Ground-space overlaps and the gap of a qubit chain with a deformed, magnetized cluster state

On an infinite chain with the states |0⟩, |1⟩, Ω has amplitudes ⋯A(s₁)A(s₂)⋯, where
A(0) = [[0,0], [1,1]]
A(1) = [[3,−3/2], [0,0]]
In H = Σhᵢ, each h projects 3 adjacent sites on the kernel of their density matrix in Ω. Bound the bulk gap Δ.

All bounds are rounded outwards (lower ones down, upper ones up). Percentages come from the printed bounds.

The entries of A(s₁)A(s₂)A(s₃) give the 3-site states that occur in Ω:
(1,1): −(3/2)|100⟩ − (9/2)|101⟩ − (9/2)|110⟩ + 27|111⟩
(1,2): −(3/2)|100⟩ + (9/4)|101⟩ − (9/2)|110⟩ − (27/2)|111⟩
(2,1): |000⟩ + 3|001⟩ − (3/2)|010⟩ + 9|011⟩
(2,2): |000⟩ − (3/2)|001⟩ − (3/2)|010⟩ − (9/2)|011⟩
They span 4 of 8 dimensions. Products of length 2 span all 2×2 matrices and 3 sites have exactly 4 zero-energy states. So on any longer stretch those differ only by their end indices, and Ω is the infinite chain's only one.

Lower bounds. Let εₘ be the least nonzero level of m consecutive terms with open ends. Terms more than 2 apart commute, so their products are ≥ 0, and ‖h‖ ≤ 1. Squaring the block and adding its translates, as Knabe did, then gives Δ ≥ (mεₘ − 2²)/(m − 2). Gosset and Mozgunov's weights j(m + 1 − j) on the terms give (275/252)(ε₉ − 123/275) at m = 9. A semidefinite program also finds a γ for which H² − γH splits into positive m-term pieces and positive distant products, so Δ ≥ γ.
m | largest matrix | εₘ ≥ | Knabe | Gosset–Mozgunov | unknowns in the program | γ | seconds
3 | 8 | 0.8033 | none | none | 24 | 0.8407 | 0.03
4 | 16 | 0.8170 | none | none | 112 | 0.842744 | 0.05
5 | 32 | 0.8237 | 0.0395 | none | 480 | 0.842782 | 0.2
6 | 64 | 0.8272 | 0.2408 | 0.0425 | – | not run | 0.02
7 | 128 | 0.8294 | 0.361 | 0.225 | – | not run | 0.05
8 | 256 | 0.8307 | 0.440 | 0.341 | – | not run | 0.2
9 | 512 | 0.8317 | 0.4979 | 0.419 | – | not run | 1

The transfer map E(X) = ΣA(s)XA(s)ᵀ is [[36,−18,−18,9], [0,0,0,0], [0,0,0,0], [4,4,4,4]]/4 on X₁₁,X₁₂,X₂₁,X₂₂. From x²(4x² − 40x + 27) = 0 its top eigenvalue is λ = (10 + √73)/2, with left eigenvector L = [[1,−0.4560], [−0.4560,0.2720]] and right R = diag(1, 0.1209). The next in modulus is 0.728, so the correlation length is 0.393.

Inner products of n-site ground states are entries of Eⁿ:
E²: [[333,−153,−153,90], [0,0,0,0], [0,0,0,0], [40,−14,−14,13]]/4
E³: [[12348,−5634,−5634,3357], [0,0,0,0], [0,0,0,0], [1492,−668,−668,412]]/16
They fix δ = ‖G_XY G_YZ − G_XYZ‖, where G projects on the zero-energy states of adjacent stretches X, Y, Z. Following Fannes, Nachtergaele and Werner, cover the chain by blocks XY of m terms, s = |X| = |Z| sites apart. Each is at least εₘ(1 − G), and those projectors add up to an operator with gap at least 1 − 2δ. Averaging over the s placements gives Δ ≥ (s/m)εₘ(1 − 2δ):
3+2+3 sites: δ ≤ 0.0796, Δ ≥ (3/3)·0.8033·0.8408 ≥ 0.675
3+3+3 sites: δ ≤ 0.00626, Δ ≥ (3/4)·0.8170·0.98748 ≥ 0.605
4+3+4 sites: δ ≤ 0.00618, Δ ≥ (4/5)·0.8237·0.98764 ≥ 0.650
4+4+4 sites: δ ≤ 0.000485, Δ ≥ (4/6)·0.8272·0.99903 ≥ 0.550
5+4+5 sites: δ ≤ 0.000485, Δ ≥ (5/7)·0.8294·0.99903 ≥ 0.591
5+5+5 sites: δ ≤ 0.000039, Δ ≥ (5/8)·0.8307·0.999922 ≥ 0.519
6+5+6 sites: δ ≤ 0.000039, Δ ≥ (6/9)·0.8317·0.999922 ≥ 0.554
Nachtergaele's martingale method instead sorts an excitation by the leftmost site Z at which it leaves the ground space. If YZ has n sites and m terms, X is infinite and δ√n < 1, then Δ ≥ εₘ(1 − δ√n)²/m:
∞+4+1 sites: δ ≤ 0.000855, δ√5 ≤ 0.002, Δ ≥ 0.8033·0.998²/3 ≥ 0.266
∞+5+1 sites: δ ≤ 0.000068, δ√6 ≤ 0.001, Δ ≥ 0.8170·0.999²/4 ≥ 0.203
∞+6+1 sites: δ ≤ 0.000006, δ√7 ≤ 0.001, Δ ≥ 0.8237·0.999²/5 ≥ 0.164
∞+7+1 sites: δ ≤ 0.000001, δ√8 ≤ 0.001, Δ ≥ 0.8272·0.999²/6 ≥ 0.137
∞+8+1 sites: δ ≤ 0.000001, δ√9 ≤ 0.001, Δ ≥ 0.8294·0.999²/7 ≥ 0.118
∞+9+1 sites: δ ≤ 0.000001, δ√10 ≤ 0.001, Δ ≥ 0.8307·0.999²/8 ≥ 0.103
∞+10+1 sites: δ ≤ 0.000001, δ√11 ≤ 0.001, Δ ≥ 0.8317·0.999²/9 ≥ 0.0922

One site has density matrix [[0.032,−0.134], [−0.134,0.968]]. A single mode Σₓe^(ikx)(Oₓ − ⟨O⟩)Ω is orthogonal to Ω, so Δ is at most its energy f/S, where f and S are the Fourier sums over all x of ⟨O₀†HOₓ⟩ and of the connected Cₓ = ⟨O₀†Oₓ⟩. Cₓ and S come from unrounded values. Leaving out each O that repeats a bound:
O | ⟨O⟩ | C₀, C₁, C₂ | f | k | S | Δ ≤
|0⟩⟨0| | 0.0318 | 0.0308, 0.00242, 0.000190 | 0.03042 | 0 | 0.03607 | 0.844
|0⟩⟨1| | −0.134 | 0.950, 0.00370, 0.00540 | 1.39 + 0.238 cos k + 0.0292 cos 2k | π | 0.953 | 1.24
|1⟩⟨0| | −0.134 | 0.0138, 0.00370, 0.00540 | 0.016323 + 0.0058186 cos k + 0.010253 cos 2k | 0 | 0.032954 | 0.984
Optimizing a plane wave of one tensor that replaces the A's on 1, 2, 3, 4, 5, 6 sites (4, 8, 16, 32, 64, 128 parameters, 0.1 s) gives Δ ≤ 0.842797, 0.842785, 0.842784, 0.842784, 0.842784, 0.842784 at k = 0.

So 0.842782 ≤ Δ ≤ 0.842784, a width of under 0.001% of the upper bound. Overlapping blocks reach 80% of the upper bound, and the martingale method 32%.